Density-matrix bounds for methyl isocyanate (CH₃NCO) as C1–N–C2 bends, (8e, 8o)

The model geometry is Cs, with these bond lengths in Å: C1–N 1.41; C2–N 1.19; C2–O 1.16; C1–H1, C1–H3 1.09; C1–H2 1.09. Angles: C2–N–C1 148°, O–C2–N 169°, H2–C1–N 108°, H1–C1–N 111°. Dihedrals: H1–C1–N–C2 −61°, O–C2–N–C1 180°, C2–N–C1–H2 180°. From there the angle C1–N–C2 is set to θ = 90°, 105°, 120°, 135°, 150°, 165° and 180°, the two arms turning rigidly. At each point H is the Coulomb Hamiltonian of 8 electrons in the 8 natural orbitals of a ¹A′ CASSCF/cc-pVDZ solution, with 11 inner orbitals (9 a′, 2 a″) kept full. This finite model is defined by its integrals in double precision, and its lower bounds say nothing about the continuum.

Orbitals at 150° (Cs labels; main atomic weights):
1 (a′): σ(C–N); N 2s 50%, C2 2p 23%
2 (a′): σ(C–N); N 2p 53%, C1 2p 27%
3 (a″): π(C2–N); N 2p 72%, C2 2p 20%
4 (a′): π(C2–N); N 2p 70%, C2 2p 17%
5 (a″): π*(C2–N, C2–O); C2 2p 49%, N 2p 24%, non-valence 15%
6 (a′): π*(C2–N, C2–O); C2 2p 46%, N 2p 22%, non-valence 16%
7 (a′): σ*(C–N); N 2s 35%, C1 2p 27%, C2 2s 15%
8 (a′): σ*(C–N); N 2p 37%, C2 2s 26%, C1 2p 15%

E(θ) is H's lowest singlet eigenvalue, in millihartree (mEh) from −206.803 hartree. The correlation energy will mean its depth below the restricted Hartree–Fock solution of H that is reached from Φ, the closed-shell determinant of these orbitals with most weight in that state. How do the lower bounds hold up along this path, and do MP2 or coupled cluster fall below them?

Energy bounds are rounded outwards (lower ones down, upper ones up), and MP2, CCSD and CCSD(T) energies towards E. The bounds' gaps, and the percentages that follow, come from the printed numbers.

⟨H⟩ is linear in the one- and two-electron density matrices (the moments), so its minimum under conditions that every state obeys is a lower bound, here certified in interval arithmetic. The minimizing moments are called the optimum. With annihilators a, occupations n = a†a and their total N, ⟨B†B⟩ ≥ 0 for any linear combination B of monomials aa (D), a†a† (Q) or a†a (G). For aaa (T1) or a†aa (T2), the three-electron terms cancel in ⟨B†B + BB†⟩ ≥ 0. The moments are spin-invariant, and obey the sum rules ⟨X(N − 8)⟩ = ⟨XS_z⟩ = 0 for X = 1 or a†a.

Full CI gives the trial state Ψ (¹A′), which is numerically exact, so the gaps below are the lower bounds' own slack.
θ | natural occupations | weight of Φ | correlation energy | E ≤
90° | 1.99 1.98 1.97 1.96 0.04 0.02 0.02 0.01 | 0.95 | 117 | −65.600
105° | 1.99 1.98 1.97 1.96 0.04 0.03 0.02 0.01 | 0.95 | 120 | −99.620
120° | 1.99 1.98 1.97 1.96 0.04 0.03 0.02 0.02 | 0.95 | 122 | −117.671
135° | 1.99 1.98 1.96 1.96 0.04 0.04 0.02 0.02 | 0.95 | 125 | −125.080
150° | 1.99 1.98 1.96 1.96 0.04 0.04 0.02 0.02 | 0.95 | 126 | −126.252
165° | 1.98 1.98 1.96 1.96 0.04 0.04 0.02 0.02 | 0.95 | 128 | −124.557
180° | 1.98 1.98 1.96 1.96 0.04 0.04 0.02 0.02 | 0.95 | 128 | −122.228

Lower bounds, with each gap as a share of the correlation energy:
θ | DQ | DQG | DQG+T1 | DQG+T1+T2
90° | −819 (644%) | −78.87 (11%) | −70.05 (3.8%) | −66.023 (0.36%)
105° | −859 (633%) | −113.46 (12%) | −104.19 (3.8%) | −100.076 (0.38%)
120° | −883 (627%) | −131.40 (11%) | −122.28 (3.8%) | −118.158 (0.40%)
135° | −895 (616%) | −138.41 (11%) | −129.67 (3.7%) | −125.592 (0.41%)
150° | −901 (615%) | −139.13 (10%) | −130.77 (3.6%) | −126.780 (0.42%)
165° | −903 (608%) | −137.10 (9.8%) | −129.03 (3.5%) | −125.094 (0.42%)
180° | −903 (610%) | −134.62 (9.7%) | −126.70 (3.5%) | −122.771 (0.42%)
mean seconds | 0.3 | 0.5 | 1.1 | 7.9

Next is the DQG optimum, uncertified. An eigenvalue is the least value of a condition's mean square over B with coefficients of norm 1 (– if above −10⁻⁵).
θ | DQG gap | largest difference from Ψ's occupations | T1 eigenvalue | T2 eigenvalue | gap closed by T1
90° | 13.27 | 0.0061 | −0.0067 | −0.0086 | 66%
105° | 13.84 | 0.0061 | −0.0069 | −0.0090 | 67%
120° | 13.729 | 0.0058 | −0.0068 | −0.0089 | 66%
135° | 13.33 | 0.0056 | −0.0064 | −0.0089 | 66%
150° | 12.878 | 0.0054 | −0.0064 | −0.0091 | 65%
165° | 12.543 | 0.0051 | −0.0061 | −0.0094 | 64%
180° | 12.392 | 0.0050 | −0.0060 | −0.0097 | 64%

At 90°, Ψ has the leading weights |22220000⟩ 0.953, |22202000⟩ 0.0088, |22111100⟩ 0.0077 (digits are occupations of that point's natural orbitals, in order). The DQG optimum violates T1, for example on orbitals 1, 2 [σ(C–N)], 4 [π(C2–N)], 5 [π*(C2–N, C2–O)] and 8 [σ*(C–N)]. Take B₁ = a₅↑a₂↑a₁↑ and B₂ = a₈↑a₄↑a₂↑ (braces are anticommutators).
rounded mean of | Ψ | DQG
{B₁†, B₁} = n₁↑n₂↑n₅↑ + (1−n₁↑)(1−n₂↑)(1−n₅↑) = 1 − n₁↑ − n₂↑ − n₅↑ + n₁↑n₂↑ + n₁↑n₅↑ + n₂↑n₅↑ | 0.0168 | 0.0181
{B₂†, B₂} = n₂↑n₄↑n₈↑ + (1−n₂↑)(1−n₄↑)(1−n₈↑) | 0.0050 | 0.0026
{B₁†, B₂} = −[n₂↑ + (1−n₂↑)]a†₁↑a†₅↑a₈↑a₄↑ = −a†₁↑a†₅↑a₈↑a₄↑ | −0.0076 | −0.0085
In the last column the cross term's size exceeds the Cauchy–Schwarz limit √(0.0181×0.0026) = 0.0069. For B = B₁ + 2B₂, ⟨B†B + BB†⟩ = 0.0181 + 4×0.0026 − 4×0.0085 = −0.0055, against 0.0064 in Ψ. Alone, this 2×2 block gives E ≥ −78.79, closing 0.6% of the gap.

At 105°, where the DQG gap is largest in mEh, Ψ has the leading weights |22220000⟩ 0.950, |22111100⟩ 0.0092, |22202000⟩ 0.0088. The DQG optimum violates T1, for example on orbitals 1, 2 [σ(C–N)], 4 [π(C2–N)], 5 [π*(C2–N, C2–O)] and 8 [σ*(C–N)]. Take B₁ = a₅↑a₂↑a₁↑ and B₂ = a₈↑a₄↑a₂↑.
rounded mean of | Ψ | DQG
{B₁†, B₁} = n₁↑n₂↑n₅↑ + (1−n₁↑)(1−n₂↑)(1−n₅↑) = 1 − n₁↑ − n₂↑ − n₅↑ + n₁↑n₂↑ + n₁↑n₅↑ + n₂↑n₅↑ | 0.0173 | 0.0186
{B₂†, B₂} = n₂↑n₄↑n₈↑ + (1−n₂↑)(1−n₄↑)(1−n₈↑) | 0.0051 | 0.0026
{B₁†, B₂} = −[n₂↑ + (1−n₂↑)]a†₁↑a†₅↑a₈↑a₄↑ = −a†₁↑a†₅↑a₈↑a₄↑ | 0.0079 | 0.0088
In the last column the cross term's size exceeds the Cauchy–Schwarz limit √(0.0186×0.0026) = 0.0070. For B = B₁ − 2B₂, ⟨B†B + BB†⟩ = 0.0186 + 4×0.0026 − 4×0.0088 = −0.0062, against 0.0061 in Ψ. Alone, this 2×2 block gives E ≥ −113.37, closing 0.7% of the gap.

That optimum also violates T2, for example on orbitals 2 [σ(C–N)], 3 [on N], 6 [π*(C2–N, C2–O)] and 7 [σ*(C–N)]. Take B₁ = a†₃↓a₇↓a₃↑ and B₂ = a†₂↑a₆↑a₃↑.
rounded mean of | Ψ | DQG
{B₁†, B₁} = n₃↑(1−n₃↓)n₇↓ + (1−n₃↑)n₃↓(1−n₇↓) = n₃↓ − n₃↑n₃↓ + n₃↑n₇↓ − n₃↓n₇↓ | 0.0079 | 0.0070
{B₂†, B₂} = (1−n₂↑)n₃↑n₆↑ + n₂↑(1−n₃↑)(1−n₆↑) | 0.0019 | −0.0004
{B₁†, B₂} = −[n₃↑ + (1−n₃↑)]a†₂↑a†₇↓a₆↑a₃↓ = −a†₂↑a†₇↓a₆↑a₃↓ | 0.0008 | 0.0030
The last column's −0.0004 for B₂ is already impossible, and the cross term makes it worse. For B = B₁ − 2B₂, ⟨B†B + BB†⟩ = 0.0070 − 4×0.0004 − 4×0.0030 = −0.0066, against 0.0123 in Ψ. Alone, this 2×2 block gives E ≥ −113.39, closing 0.5% of the gap.

At 150°, Ψ has the leading weights |22220000⟩ 0.946, |22111100⟩ 0.011, |22200200⟩ 0.0082. The DQG optimum violates T2, for example on orbitals 1 [σ(C–N)], 3 [π(C2–N)], 5 [π*(C2–N, C2–O)] and 7 [σ*(C–N)]. Take B₁ = a†₁↓a₇↑a₅↑, B₂ = a†₇↓a₅↑a₁↑ and B₃ = a†₇↓a₇↑a₃↑.
rounded mean of | Ψ | DQG
{B₁†, B₁} = (1−n₁↓)n₅↑n₇↑ + n₁↓(1−n₅↑)(1−n₇↑) = n₁↓ − n₁↓n₅↑ − n₁↓n₇↑ + n₅↑n₇↑ | 0.9689 | 0.9717
{B₂†, B₂} = n₁↑n₅↑(1−n₇↓) + (1−n₁↑)(1−n₅↑)n₇↓ | 0.0180 | 0.0166
{B₃†, B₃} = n₃↑n₇↑(1−n₇↓) + (1−n₃↑)(1−n₇↑)n₇↓ | 0.0062 | 0.0046
{B₁†, B₂} = [n₅↑ + (1−n₅↑)]a†₇↑a†₇↓a₁↓a₁↑ = a†₇↑a†₇↓a₁↓a₁↑ | −0.0291 | −0.0122
{B₁†, B₃} = [n₇↑ + (1−n₇↑)]a†₅↑a†₇↓a₃↑a₁↓ = a†₅↑a†₇↓a₃↑a₁↓ | −0.0370 | −0.0477
{B₂†, B₃} = [(1−n₇↓) + n₇↓]a†₁↑a†₅↑a₇↑a₃↑ = a†₁↑a†₅↑a₇↑a₃↑ | 0.0083 | 0.0091
For B = B₁ − 7B₂ + 14B₃, the last column gives ⟨B†B + BB†⟩ = 0.9717 + 49×0.0166 + 196×0.0046 + 14×0.0122 − 28×0.0477 − 196×0.0091 = −0.2617, against 0.8107 in Ψ. Alone, this 3×3 block gives E ≥ −139.02, closing 0.9% of the gap.

That optimum also violates T1, for example on orbitals 1, 2 [σ(C–N)], 3 [π(C2–N)], 5 [π*(C2–N, C2–O)] and 7 [σ*(C–N)]. Take B₁ = a₅↑a₂↓a₁↑ and B₂ = a₇↑a₃↑a₂↓.
rounded mean of | Ψ | DQG
{B₁†, B₁} = n₁↑n₂↓n₅↑ + (1−n₁↑)(1−n₂↓)(1−n₅↑) = 1 − n₁↑ − n₂↓ − n₅↑ + n₁↑n₂↓ + n₁↑n₅↑ + n₂↓n₅↑ | 0.0174 | 0.0182
{B₂†, B₂} = n₂↓n₃↑n₇↑ + (1−n₂↓)(1−n₃↑)(1−n₇↑) | 0.0063 | 0.0023
{B₁†, B₂} = −[n₂↓ + (1−n₂↓)]a†₁↑a†₅↑a₇↑a₃↑ = −a†₁↑a†₅↑a₇↑a₃↑ | −0.0083 | −0.0091
In the last column the cross term's size exceeds the Cauchy–Schwarz limit √(0.0182×0.0023) = 0.0065. For B = B₁ + 2B₂, ⟨B†B + BB†⟩ = 0.0182 + 4×0.0023 − 4×0.0091 = −0.0090, against 0.0094 in Ψ. Alone, this 2×2 block gives E ≥ −139.05, closing 0.6% of the gap.

MP2, CCSD (iterated from the CISD amplitudes) and CCSD(T) are floating-point values for the same H, on the restricted Hartree–Fock solution that Φ relaxes to.
θ | HOMO–LUMO gap (hartree) | MP2 | CCSD | CCSD(T)
90° | 0.99 | −61.3 | −64.56 | −64.95
105° | 0.98 | −94.8 | −98.48 | −98.94
120° | 0.98 | −112.7 | −116.47 | −116.95
135° | 0.97 | −120.2 | −123.86 | −124.31
150° | 0.97 | −121.4 | −125.06 | −125.44
165° | 0.99 | −119.7 | −123.41 | −123.72
180° | 0.99 | −117.3 | −121.10 | −121.39
All the values shown lie above the upper bounds, and so above E.

One point's lower bound and another's upper bound enclose E(180°) − E(150°), which the trial energies put at 4.024.
conditions | at least | at most | width over that
DQG | −134.62 − (−126.252) = −8.368 | −122.228 − (−139.13) = 16.902 | 628%
DQG+T1 | −126.70 − (−126.252) = −0.448 | −122.228 − (−130.77) = 8.542 | 223%
DQG+T1+T2 | −122.771 − (−126.252) = 3.481 | −122.228 − (−126.780) = 4.552 | 27%
DQG+T1+T2 proves that 150° is the lowest of these points in this orbital space, whereas DQG+T1 cannot rule out 135°, 165° or 180°.